The order of the low levels of BeHe⁴⁺ at R = 0.8 bohr

Two electrons move in the continuum around fixed nuclei: Be and He are a distance R apart, where R = 0.8. In atomic units Ĥ = h₁ + h₂ + 1/r₁₂, with h = −∇²/2 − 4/r_Be − 2/r_He. Energies omit the nuclear repulsion, 8/0.8 = 10. The point group is C∞v, of whose rotations about the z axis only multiples of 45° are used to sort the states. Levels are numbered 1¹Σ⁺, 2¹Σ⁺, … in each sector. How much of their order can be proved?

Bounds are rounded outwards (lower ones down, upper ones up). Gaps come from the printed numbers.

The states of h below −0.89 are counted by the eigenvalues above 1 of its Birman–Schwinger kernel. Expanding that in 1300 Sturmians, with a bound on the rest, shows that eigenvalue number 31 is at most 0.928, so there are only 30: 10×σ + 6×π + 3×δ + φ. Gaussian orbitals |i⟩ approximate those, and 7×σ + 4×π + δ more allow for correlation. Bounds on their residuals prove h ≥ Σ eᵢ|i⟩⟨i| − 0.89(1 − P), where P projects on all 47. These are the main ones used below, with their radius about the centre of charge, their mean inverse distance from each kind of centre (which shows where they sit) and their e:

orbital | √⟨r²⟩ | ⟨1/r_Be⟩ | ⟨1/r_He⟩ | e
1σ | 0.484 | 3.92 | 1.39 | −10.601
2σ | 0.826 | 1.50 | 2.39 | −5.542
1π | 1.09 | 1.19 | 1.01 | −3.791
3σ | 1.45 | 1.12 | 0.72 | −3.304
4σ | 2.1 | 0.65 | 0.81 | −2.201
5σ | 1.7 | 0.78 | 0.82 | −2.168
2π | 1.8 | 0.68 | 0.70 | −2.043
1δ | 2.0 | 0.61 | 0.59 | −1.897
3π | 2.5 | 0.57 | 0.52 | −1.787
6σ | 2.9 | 0.54 | 0.41 | −1.614

Without repulsion a configuration has its bare energy, the sum of its e. A state with an electron outside P is only known to lie above −10.601 − 0.89 = −11.491, a ceiling on every bound from these orbitals. Bazley's projection restores part of the repulsion: by Cauchy–Schwarz, 1/r₁₂ is at least the operator that is (Q r₁₂ Q)⁻¹ on a set Q of configurations and 0 elsewhere, so that replacement lowers every level. Here Q holds all 2209 products, and the true Ĥ in the same space gives upper bounds (42 s). Each gap is relative to the level's distance below the one-electron ion at −10.599.

level | leading configuration (uncertified) | its bare energy | lower | upper | gap
1¹Σ⁺ | (1σ)² 98% | −10.601 − 10.601 = −21.202 | −19.030 | −18.895 | 1.6%
1³Σ⁺ | 1σ 2σ 99% | −10.601 − 5.542 = −16.143 | −15.058 | −15.044 | 0.31%
2¹Σ⁺ | 1σ 2σ 96% | −10.601 − 5.542 = −16.143 | −14.741 | −14.669 | 1.8%
1³Π | 1σ 1π 97% | −10.601 − 3.791 = −14.392 | −13.405 | −13.393 | 0.43%
1¹Π | 1σ 1π 95% | −10.601 − 3.791 = −14.392 | −13.290 | −13.259 | 1.2%
2³Σ⁺ | 1σ 3σ 97% | −10.601 − 3.304 = −13.905 | −13.085 | −13.076 | 0.36%
3¹Σ⁺ | 1σ 3σ 93% | −10.601 − 3.304 = −13.905 | −12.976 | −12.948 | 1.2%
3³Σ⁺ | 1σ 4σ 92% | −10.601 − 2.201 = −12.802 | −12.255 | −12.242 | 0.79%
4¹Σ⁺ | 1σ 4σ 92% | −10.601 − 2.201 = −12.802 | −12.212 | −12.184 | 1.8%
4³Σ⁺ | 1σ 5σ 90% | −10.601 − 2.168 = −12.769 | −12.098 | −12.085 | 0.87%
5¹Σ⁺ | 1σ 5σ 91% | −10.601 − 2.168 = −12.769 | −12.083 | −12.066 | 1.2%
2³Π | 1σ 2π 94% | −10.601 − 2.043 = −12.644 | −12.037 | −12.019 | 1.3%
2¹Π | 1σ 2π 93% | −10.601 − 2.043 = −12.644 | −12.028 | −12.008 | 1.4%
1³Δ | 1σ 1δ 94% | −10.601 − 1.897 = −12.498 | −11.943 | −11.926 | 1.3%
1¹Δ | 1σ 1δ 94% | −10.601 − 1.897 = −12.498 | −11.941 | −11.924 | 1.3%
3³Π | 1σ 3π 92% | −10.601 − 1.787 = −12.388 | −11.892 | −11.882 | 0.78%
3¹Π | 1σ 3π 87% | −10.601 − 1.787 = −12.388 | −11.864 | −11.846 | 1.4%
5³Σ⁺ | 1σ 6σ 92% | −10.601 − 1.614 = −12.215 | −11.782 | −11.772 | 0.85%

The same calculation puts every other level at −11.752 or above, so exactly 5·1 + 4·2 + 5·3 + 4·6 = 52 states lie lower, counting each level's spin and spatial degeneracy. The proved order is 1¹Σ⁺ < 1³Σ⁺ < 2¹Σ⁺ < 1³Π < 1¹Π < 2³Σ⁺ < 3¹Σ⁺ < 3³Σ⁺ < 4¹Σ⁺ < 4³Σ⁺ < 5¹Σ⁺ < {2³Π, 2¹Π} < {1³Δ, 1¹Δ} < 3³Π < 3¹Π < 5³Σ⁺, with overlapping enclosures in braces.

Separate Temple–Lehmann bounds with correlated Gaussians narrow 1¹Σ⁺ to [−18.90225390, −18.90224665], 1³Σ⁺ to [−15.0458361, −15.0457622], 2¹Σ⁺ to [−14.67539, −14.67508], 1³Π to [−13.394192, −13.393845], 1¹Π to [−13.262125, −13.261657] and 2³Σ⁺ to [−13.07774, −13.07726].

Where one configuration makes up at least half of both a triplet and a singlet of the same symmetry, the best of these enclosures test Hund's rule. The means are those of the pure configuration in each spin:

configuration | levels | ⟨r₁₂⟩ | ⟨1/r₁₂⟩ | singlet − triplet | lower level
1σ 2σ | 1³Σ⁺, 2¹Σ⁺ | 1.03, 0.889 | 1.12, 1.55 | [0.3703722, 0.3707561] | triplet
1σ 1π | 1³Π, 1¹Π | 1.14, 1.05 | 1.05, 1.25 | [0.131720, 0.132535] | triplet
1σ 3σ | 2³Σ⁺, 3¹Σ⁺ | 1.36, 1.33 | 0.868, 1.05 | [0.10126, 0.12974] | triplet
1σ 4σ | 3³Σ⁺, 4¹Σ⁺ | 2.06, 2.05 | 0.587, 0.645 | [0.030, 0.071] | triplet
1σ 5σ | 4³Σ⁺, 5¹Σ⁺ | 1.66, 1.65 | 0.733, 0.780 | [0.002, 0.032] | triplet
1σ 2π | 2³Π, 2¹Π | 1.79, 1.79 | 0.666, 0.688 | [−0.009, 0.029] | undecided
1σ 1δ | 1³Δ, 1¹Δ | 1.92, 1.92 | 0.609, 0.616 | [−0.015, 0.019] | undecided
1σ 3π | 3³Π, 3¹Π | 2.37, 2.36 | 0.534, 0.583 | [0.018, 0.046] | triplet